A renormalized lower bound for the spin-1 XX chain with rhombic anisotropy and a Dzyaloshinskii–Moriya term

Each site n ∈ ℤ has a spin Sₙ of length 1 (ħ = 1), and

H = Σₙ [SˣₙSˣₙ₊₁ + SʸₙSʸₙ₊₁ − 0.5 [(Sˣₙ)² − (Sʸₙ)²] + 0.25 (SᶻₙSˣₙ₊₁ − SˣₙSᶻₙ₊₁)].

Bound the ground-state energy per site, e, by consistent marginals that a matrix-product tensor compresses.

Bounds are rounded outwards (lower ones down, upper ones up). Gaps come from the printed numbers.

Turning every second spin by π about y makes the summand −SˣₙSˣₙ₊₁ + SʸₙSʸₙ₊₁ − 0.5 (Sˣₙ)² + 0.5 (Sʸₙ)² − 0.25 SᶻₙSˣₙ₊₁ + 0.25 SˣₙSᶻₙ₊₁, and all below is in that frame. Take the matrix-product state with A(+) = [[7, −3], [−3, 0]], A(0) = [[9, 0], [0, −3]] and A(−) = [[7, 3], [3, 0]]. On the entries 11, 12, 22 of a symmetric M, its transfer map M → ΣAMAᵀ is [[179, 0, 18], [0, −9, 0], [18, 0, 9]], with leading eigenvalue 94 + √7549 ≈ 180.88. Contracting with the fixed point [[0.905, 0], [0, 0.095]] (shown rounded) on both sides gives ⟨SˣₙSˣₙ₊₁⟩ = 0.9599, ⟨SʸₙSʸₙ₊₁⟩ = −0.0944, ⟨(Sˣₙ)²⟩ = 0.9794, ⟨(Sʸₙ)²⟩ = 0.4641, ⟨SᶻₙSˣₙ₊₁⟩ = 0.0000 and ⟨SˣₙSᶻₙ₊₁⟩ = 0.0000, so e ≤ −1.3119. Bond dimension χ = 32 gives e ≤ −1.31372. The best product state found has −1.26563, which puts the correlation energy at about 0.04809. Gaps to −1.31372, in brackets below, are fractions of that.

Minimizing the energy over density matrices of a window whose left and right marginals agree gives e ≥ −1.50001 on 2 sites (387%), −1.334 on 3 (42%), −1.3214 on 4 (16%) and −1.3151 on 5 (2.9%), the last in 9 s.

Beyond four sites, keep only ω = (1⊗W⊗1)ρ(1⊗W⊗1)ᵀ, of side 9χ², where W sends the inner spins to the product of their matrices: ++ → [[58, −21], [−21, 9]], +0 → [[63, 9], [−27, 0]], +− → [[40, 21], [−21, −9]], 0+ → [[63, −27], [9, 0]], 00 → [[81, 0], [0, 9]], 0− → [[63, 27], [−9, 0]], −+ → [[40, −21], [21, −9]], −0 → [[63, −9], [27, 0]], −− → [[58, 21], [21, 9]], and so on. If R and L multiply in one more spin's matrix on the right and on the left, the next length's ω′ ⪰ 0 has tr_right ω′ = (1⊗R)ω(1⊗R)ᵀ and tr_left ω′ = (L⊗1)ω(L⊗1)ᵀ. The true state meets all these conditions whatever the tensor, so each entry below is a lower bound on e. A column ends when it stalls, closes the gap or grows costly.

sites | side of ρ | the tensor above | a χ = 3 tensor with energy −1.31365
6 | 729 | −1.3159 (4.5%), 0.4 s | −1.3148 (2.2%), 3 s
8 | 6561 | −1.3158 (4.3%), 0.6 s | −1.31472 (2.1%), 5 s
12 | 3¹² | −1.3158 (4.3%), 0.8 s | −1.31472 (2.1%), 12 s

Compression leaves a gap of 0.00100 at best in this table, 1.4 times smaller than the 0.00138 of five full sites. A random χ = 2 tensor gives −1.3163 (5.4%) on 12 sites. Altogether −1.31472 ≤ e ≤ −1.31372. The lower bound comes from the table's entry for 12 sites and χ = 3, and the upper from the state with χ = 32, by separate certificates that are not printed.

uncertified mean, in the turned frame | optimum on 12 sites, χ = 3 | a trial state of large χ
SˣₙSˣₙ₊₁ | 0.9543 | 0.9560
SʸₙSʸₙ₊₁ | −0.1131 | −0.1095
(Sˣₙ)² | 0.9739 | 0.9749
(Sʸₙ)² | 0.4793 | 0.4786
SᶻₙSˣₙ₊₁ | 0.0002 | 0.0002
SˣₙSᶻₙ₊₁ | −0.0002 | −0.0002